Is there a gap in a qubit chain with the moves 001 ↔ 100 and 101 ↔ 110?

Each site of an infinite chain has the states |0⟩, |1⟩, and H = Σhᵢ, where hᵢ acts on 3 consecutive sites as P₁ + P₂ + P₃, with orthogonal projectors on
P₁: |001⟩ + 2|100⟩
P₂: |101⟩ − 3|110⟩
P₃: |010⟩
Bound Δ, the infimum of the positive spectrum over all finite defects and domain walls between zero-energy states.

All bounds are rounded outwards (lower ones down, upper ones up). The percentage width comes from the printed bounds, as does the percentage after “at least”, which is rounded down.

The moves conserve the count N(1). Up to period 3, the repeating patterns on which no term acts are 0 and 1.

Upper bounds. H maps a finite defect in such patterns only to other shapes and positions of it, and any positive level among these is at least Δ (z is the Bloch phase per step, tried at ±1). A search of hundreds of defects for low levels gave these examples:
- …000 1 000… only hops, in steps of 2. On it 5H = 10 + 2z + 2z⁻¹. At z = −1 this is 6/5.
- …111 0 111… only hops, in steps of 1. On it 10H = 10 − 3z − 3z⁻¹. At z = 1 this is 2/5.
- …000 111… reaches more than 1000 shapes. Keeping 3, 10, 40, 200, 1000 of them, always adding the narrowest neighbour (widths up to 4, 6, 8, 10, 12), and minimizing ⟨H²⟩/⟨H⟩, which ignores zero modes, gives Δ ≤ 0.174, 0.1193, 0.11636, 0.11623, 0.11623.

On 4 sites, h₁+h₂ splits the strings on which it acts into connected classes:
0001 0100: [[1,2], [2,9]]/5, characteristic polynomial 5x² − 10x + 1, eigenvalues (5 − 2√5)/5, (5 + 2√5)/5
0010 1000: [[6,2], [2,4]]/5, characteristic polynomial 5x² − 10x + 4, eigenvalues (5 − √5)/5, (5 + √5)/5
0011 1001 1010 1100: [[2,4,0,0], [4,10,0,4], [0,0,11,−3], [0,4,−3,17]]/10, characteristic polynomial 250x⁴ − 1000x³ + 1255x² − 510x + 9, eigenvalues 0.0185, 0.871, 1.13, 1.98
0101 0110: [[11,−3], [−3,9]]/10, characteristic polynomial 10x² − 20x + 9, eigenvalues (10 − √10)/10, (10 + √10)/10
1011 1101 1110: [[1,−3,0], [−3,10,−3], [0,−3,9]]/10, eigenvalues 0, 7/10, 13/10

On 5 sites, h₁+h₂+h₃ has these classes:
00001 00100 10000: [[1,2,0], [2,10,2], [0,2,4]]/5, characteristic polynomial 25x³ − 75x² + 46x − 4, eigenvalues 0.104, 0.701, 2.19
00010 01000: [[6,2], [2,9]]/5, eigenvalues 1, 2
00011 01001 01010 01100: [[2,4,0,0], [4,20,0,4], [0,0,21,−3], [0,4,−3,17]]/10, characteristic polynomial 125x⁴ − 750x³ + 1490x² − 1025x + 96, eigenvalues 0.110, 1.37, 2.09, 2.43
00101 00110 10001 10010 10100 11000: [[13,−3,4,0,0,0], [−3,11,0,4,0,0], [4,0,10,0,4,0], [0,4,0,20,0,4], [0,0,4,0,19,−3], [0,0,0,4,−3,17]]/10, eigenvalues 0.558, 0.910, 1.31, 1.69, …
00111 10011 10101 10110 11001 11010 11100: [[2,4,0,0,0,0,0], [4,10,0,0,4,0,0], [0,0,12,−3,−3,0,0], [0,0,−3,10,0,−3,0], [0,4,−3,0,19,0,4], [0,0,0,−3,0,20,−3], [0,0,0,0,4,−3,17]]/10, eigenvalues 0.0195, 0.704, 0.945, 1.28, …
01011 01101 01110: [[11,−3,0], [−3,10,−3], [0,−3,9]]/10, characteristic polynomial (x − 1)(100x² − 200x + 81), eigenvalues (10 − √19)/10, 1, (10 + √19)/10
10111 11011 11101 11110: [[1,−3,0,0], [−3,10,−3,0], [0,−3,10,−3], [0,0,−3,9]]/10, characteristic polynomial x(x − 1)(50x² − 100x + 41), eigenvalues 0, (10 − 3√2)/10, 1, (10 + 3√2)/10

A short certificate, checked exactly, is M = 0.03{h₁,h₂} + 0.38{h₂,h₃} + 0.49{h₃,h₄} + 0.1{h₄,h₅} + 0.08{h₁,h₃} + 0.45{h₂,h₄} + 0.47{h₃,h₅} + 0.6{h₁,h₄} + 0.4{h₂,h₅} + {h₁,h₅} + ΣᵢΣ_P aᵢ(P) Pᵢ ≥ 0, where h = ΣP:
projector | a₁, a₂, a₃, a₄, a₅ | 1 − Σa
P₁ | 0.01, 0.07, 0.32, 0.4, 0.12 | 0.08
P₂ | 0.1, 0.1, 0.2, 0.5, 0.02 | 0.08
P₃ | 0.06, 0.4, 0.41, 0.05, 0 | 0.08
The anticommutators have total weight 1 at each distance up to 4, as in H², and farther terms commute and have products ≥ 0. So the translates of M add up to at most H² − 0.08H, and Δ ≥ 0.08.

Lower bounds. Let εₘ be the least nonzero level of m consecutive terms with open ends. Terms more than 2 apart commute, so their products are ≥ 0, and ‖h‖ ≤ 1. Squaring the block and adding its translates, as Knabe did, then gives Δ ≥ (mεₘ − 2²)/(m − 2), which no length below makes positive. More flexibly, a semidefinite program makes Σᵢⱼhᵢhⱼ/(m − |i − j|) − γΣhᵢ/m + Y⊗1 − 1⊗Y ≥ 0 on the block, where Y acts on the excited states of m − 1 terms, within each class of strings that they connect. Over all translates Y cancels and only distant products are missing, so H² ≥ γH and Δ ≥ γ.
m | largest matrix | εₘ ≥ | in the class of | unknowns in Y | γ | seconds
3 | 7 | 0.0195 | 00111 | 22 | 0.105 | 0.03
4 | 13 | 0.0195 | 001111 | 80 | 0.1126 | 0.05
5 | 24 | 0.0195 | 0011111 | 283 | 0.11571 | 0.1
6 | 46 | 0.0195 | 00111111 | 1015 | 0.11606 | 0.4
7 | 86 | 0.0195 | 001111111 | – | not run | 0.02
8 | 166 | 0.0195 | 0011111111 | – | not run | 0.06
9 | 314 | 0.0195 | 00111111111 | – | not run | 0.2

What mattered at m = 6. Each version of that inequality is limited by a worst block state (uncertified), whose products at distance 0, 1, … add up to about the best γ, in units of its energy. With Y = 0 it has 43, 54, 3, <1, ≈0, ≈0% of its energy on successive terms, whereas Y forces equal shares.
version | % of its energy in the leading parts of h | products by distance | γ
Y = 0 | P₁: 60, P₂: 37, P₃: 3 | 1.000, −1.267, 0.115, 0.0001, ≈0, ≈0 | none
no products beyond distance 2 | P₁: 60, P₃: 38, P₂: 2 | 1.000, −0.882, −0.010 | 0.1083
full | P₁: 60, P₃: 38, P₂: 2 | 1.000, −0.879, −0.012, 0.005, 0.003, 0.0002 | 0.11606

So 0.11606 ≤ Δ ≤ 0.11623, a width of 0.15% of the upper bound. The level ε₉ ≤ 0.0196, with 43, 54, 3, <1, ≈0, ≈0, ≈0, ≈0, ≈0% of its energy on successive terms, lies at least 83% below Δ: the ends put it inside the bulk gap.